Bound states of a waveguide link with two leads

· · · A · B →
· C · D · E ·
· F G H I J ·
· K L M · N ·
← O · P · · ·

The lettered columns are 4, 4, 3, 5 and 5 wide, and the rows, from the top, 5, 5, 4, 3 and 3 high. Each arrow continues its row or column to infinity. With hard walls, bound the eigenvalues λₙ of −∇² below the continuum.

Bounds are rounded outwards (lower ones down, upper ones up). Gaps and binding energies come from the printed numbers.

The leads are 3 and 5 wide, so the continuum's edge is π²/25 = 0.3947842. Hersch's method gives each shared border its own number p, and adds p∫ψ² over that border to the energy on one side and −p∫ψ² on the other, which changes nothing in total. Each piece then separates into intervals with these Robin coefficients at their ends (∞ at walls), and λ₁ is at least the lowest piece's level. The table gives each interval's two coefficients and its ground state, with rounded constants and coordinates measured within the piece, and adds up the exact levels, each rounded down.

piece | x ends: ground state | y ends: ground state | level ≥
A | (∞, ∞): sin(πx/3) | (−0.93, ∞): sinh(0.930(5−y)) | 1.096 − 0.865 = 0.231
B | (∞, 0.4): sin(0.458x) | (−0.16, ∞): sin(0.152(5−y)) | 0.209 + 0.023 = 0.232
C | (∞, ∞): sin(πx/4) | (−0.62, ∞): sinh(0.617(5−y)) | 0.616 − 0.382 = 0.234
D | (∞, ∞): sin(πx/3) | (−0.93, 0.93): exp(−0.93y) | 1.096 − 0.865 = 0.231
E | (∞, ∞): sin(πx/5) | (−0.39, 0.16): cosh(0.396(5−y) + 0.43) | 0.394 − 0.158 = 0.236
F | (∞, −0.05): sin(0.358x) | (0.06, 0.62): sin(0.320(4−y) + 0.48) | 0.128 + 0.102 = 0.230
G | (0.05, 0.1): cos(0.188x − 0.26) | (0.09, ∞): sin(0.443(4−y)) | 0.035 + 0.196 = 0.231
H | (−0.1, 0.61): sin(0.267(3−x) + 0.41) | (0.19, 0.93): sin(0.401(4−y) + 0.41) | 0.071 + 0.161 = 0.232
I | (−0.61, 0.07): cosh(0.612(5−x) + 0.11) | (∞, ∞): sin(πy/4) | −0.375 + 0.616 = 0.241
J | (−0.07, ∞): sin(0.262(5−x)) | (0.48, 0.39): cos(0.408y − 0.87) | 0.068 + 0.166 = 0.234
K | (∞, 0): sin(πx/8) | (0.49, −0.06): sin(0.280y + 0.52) | 0.154 + 0.078 = 0.232
L | (0, 0.11): cos(0.155x) | (∞, −0.09): sin(0.459y) | 0.023 + 0.210 = 0.233
M | (−0.11, ∞): sin(0.442(3−x)) | (0.93, −0.19): sin(0.199y + 0.21) | 0.195 + 0.039 = 0.234
N | (∞, ∞): sin(πx/5) | (∞, −0.48): sinh(0.400y) | 0.394 − 0.161 = 0.233
O | (0.93, ∞): sin(0.636(4−x)) | (∞, −0.49): sinh(0.415y) | 0.403 − 0.173 = 0.230
P | (∞, ∞): sin(πx/3) | (∞, −0.93): sinh(0.923y) | 1.096 − 0.852 = 0.244

The lead at O, with p = −0.93, has π²/9 − 0.93² ≥ 0.231 and the lead at B, with p = −0.4, has π²/25 − 0.4² ≥ 0.234. So λ₁ ≥ 0.230.

Cutting off a lead 1.5 widths down with a Robin wall of coefficient κ leaves a tail that costs at least its threshold minus κ². So λₙ is at least the smaller of that and the cut region's n-th level, which finite elements bound by Lehmann–Goerisch. The same functions, with tails that decay at the rate κ, give upper bounds. Binding is the edge minus the upper bound.

n | widest lead's κ | lower | upper | binding/edge | gap/binding
1 | 0.3803 | 0.250072 | 0.250076 | 36.7% | 0.0028%
2 | 0.1937 | 0.357209 | 0.357227 | 9.51% | 0.048%
3 | 0.04013 | 0.393158 | 0.393171 | 0.41% | 0.81%

Neumann cuts at the arrows' tails (Robin ones in narrower leads) leave level 4 at or above 0.4235, so exactly three levels lie below the edge. The maps give the trial probabilities in percent (uncertified), with the sign of ψ, or ± where both signs matter.

n = 1, with under 1% in the leads:
 ·  · <1  · <1
<1  · <1  · <1
17 36 11  1 <1
10 20  5  · <1
<1  · <1  ·  ·

n = 2, with 14% in the leads:
  ·   ·  <1   · +29
 <1   ·  <1   · +28
 <1  <1  <1  +2 +24
 <1  <1  <1   ·  +3
 <1   ·  <1   ·   ·

n = 3, with 47% in the leads:
  ·   ·  <1   · −12
 <1   ·  <1   ·  ±5
 <1  <1  <1  +4 +28
 <1  <1  <1   ·  +4
 <1   ·  <1   ·   ·